A decomino in the magnetic field B = 2

· · ■ ■ ·
· ■ ■ ■ ■
■ ■ ■ ■ ·

These unit squares have the origin at the picture's lower left corner. Bound the lowest eigenvalue λ₁ of the continuum (−i∇ − A)², with curl A = B and hard walls.

Bounds, including that on |A|, are rounded outwards (lower ones down, upper ones up). Percentages come from the printed bounds.

The flux is 2×10/2π = 3.18 quanta. Take A = B(0.1x − 0.6y + 0.6, 0.4x − 0.1y − 1).

hull corner | A/B | squared
(4, 3) | (−0.8, 0.3) | 0.73
(2, 3) | (−1, −0.5) | 1.25
(0, 1) | (0, −1.1) | 1.21
(0, 0) | (0.6, −1) | 1.36
(4, 0) | (1, 0.6) | 1.36
(5, 1) | (0.5, 0.9) | 1.06
(5, 2) | (−0.1, 0.8) | 0.65

So |A| ≤ 1.17B, and by the triangle inequality no √λₙ moves faster than 1.17 per unit of B. If the bound so carried for level n exceeds Ritz value n − 1, Lehmann–Goerisch restores tight lower bounds below n. Each step thus spends at least one level. At B = 0, where Lehmann–Goerisch starts the chain from Liu's bound on a higher level, 2.5688 ≤ λ₁ ≤ 2.5691. Each row carries one bound to the next field, checks it against the Ritz value below it, and encloses λ₁ there.

at the old B | new B | carried bound | Ritz | λ₁
λ₂₄ ≥ 39.72 | 0.04 | (√39.72 − 0.0468)² ≥ 39.13 | λ₂₃ ≤ 38.46 | 2.568 to 2.570
λ₂₃ ≥ 38.18 | 0.08 | (√38.18 − 0.0468)² ≥ 37.60 | λ₂₂ ≤ 36.82 | 2.569 to 2.570
λ₂₁ ≥ 35.86 | 0.14 | (√35.86 − 0.0702)² ≥ 35.02 | λ₂₀ ≤ 34.38 | 2.571 to 2.572
λ₂₀ ≥ 34.16 | 0.38 | (√34.16 − 0.2808)² ≥ 30.95 | λ₁₉ ≤ 30.51 | 2.586 to 2.587
λ₁₈ ≥ 29.66 | 0.44 | (√29.66 − 0.0702)² ≥ 28.90 | λ₁₇ ≤ 28.69 | 2.592 to 2.593
λ₁₇ ≥ 28.40 | 0.5 | (√28.40 − 0.0702)² ≥ 27.65 | λ₁₆ ≤ 27.46 | 2.599 to 2.600
λ₁₅ ≥ 26.80 | 0.7 | (√26.80 − 0.234)² ≥ 24.43 | λ₁₄ ≤ 24.09 | 2.628 to 2.629
λ₁₄ ≥ 23.95 | 0.78 | (√23.95 − 0.0936)² ≥ 23.04 | λ₁₃ ≤ 22.72 | 2.642 to 2.644
λ₁₃ ≥ 22.60 | 0.92 | (√22.60 − 0.1638)² ≥ 21.06 | λ₁₂ ≤ 20.77 | 2.671 to 2.673
λ₁₂ ≥ 20.73 | 0.98 | (√20.73 − 0.0702)² ≥ 20.09 | λ₁₁ ≤ 19.85 | 2.685 to 2.686
λ₁₁ ≥ 19.76 | 1.12 | (√19.76 − 0.1638)² ≥ 18.33 | λ₁₀ ≤ 18.09 | 2.721 to 2.722
λ₁₀ ≥ 18.04 | 1.28 | (√18.04 − 0.1872)² ≥ 16.48 | λ₉ ≤ 16.23 | 2.767 to 2.768
λ₉ ≥ 16.20 | 1.42 | (√16.20 − 0.1638)² ≥ 14.90 | λ₈ ≤ 14.82 | 2.812 to 2.813
λ₈ ≥ 14.69 | 1.56 | (√14.69 − 0.1638)² ≥ 13.46 | λ₇ ≤ 13.28 | 2.861 to 2.863
λ₇ ≥ 13.23 | 1.58 | (√13.23 − 0.0234)² ≥ 13.06 | λ₆ ≤ 12.82 | 2.869 to 2.870
λ₆ ≥ 12.77 | 1.88 | (√12.77 − 0.351)² ≥ 10.38 | λ₅ ≤ 10.22 | 2.990 to 2.992
λ₅ ≥ 10.15 | 1.94 | (√10.15 − 0.0702)² ≥ 9.707 | λ₄ ≤ 9.486 | 3.017 to 3.018
λ₄ ≥ 9.440 | 2 | (√9.440 − 0.0702)² ≥ 9.013 | λ₃ ≤ 7.102 | 3.04498 to 3.04538

After 18 steps with 1621 quintic functions (7.2 s), 3.04498 ≤ λ₁ ≤ 3.04538, a width of 0.084% of the magnetic shift, which is about 3.04538 − 2.5688 = 0.47658. Also 4.869 ≤ λ₂ ≤ 4.871 and 7.099 ≤ λ₃ ≤ 7.102. The Landau bound λ₁ ≥ B reaches 66% of λ₁, and the diamagnetic bound, which is the field-free 2.5688, reaches 84%. Uncertified, the field-free state has the position covariance C ≈ [0.308, 0.069; 0.069, 0.262], so its shift B² det C/tr C ≈ 0.533 in the best linear gauge is 1.12 times the true one.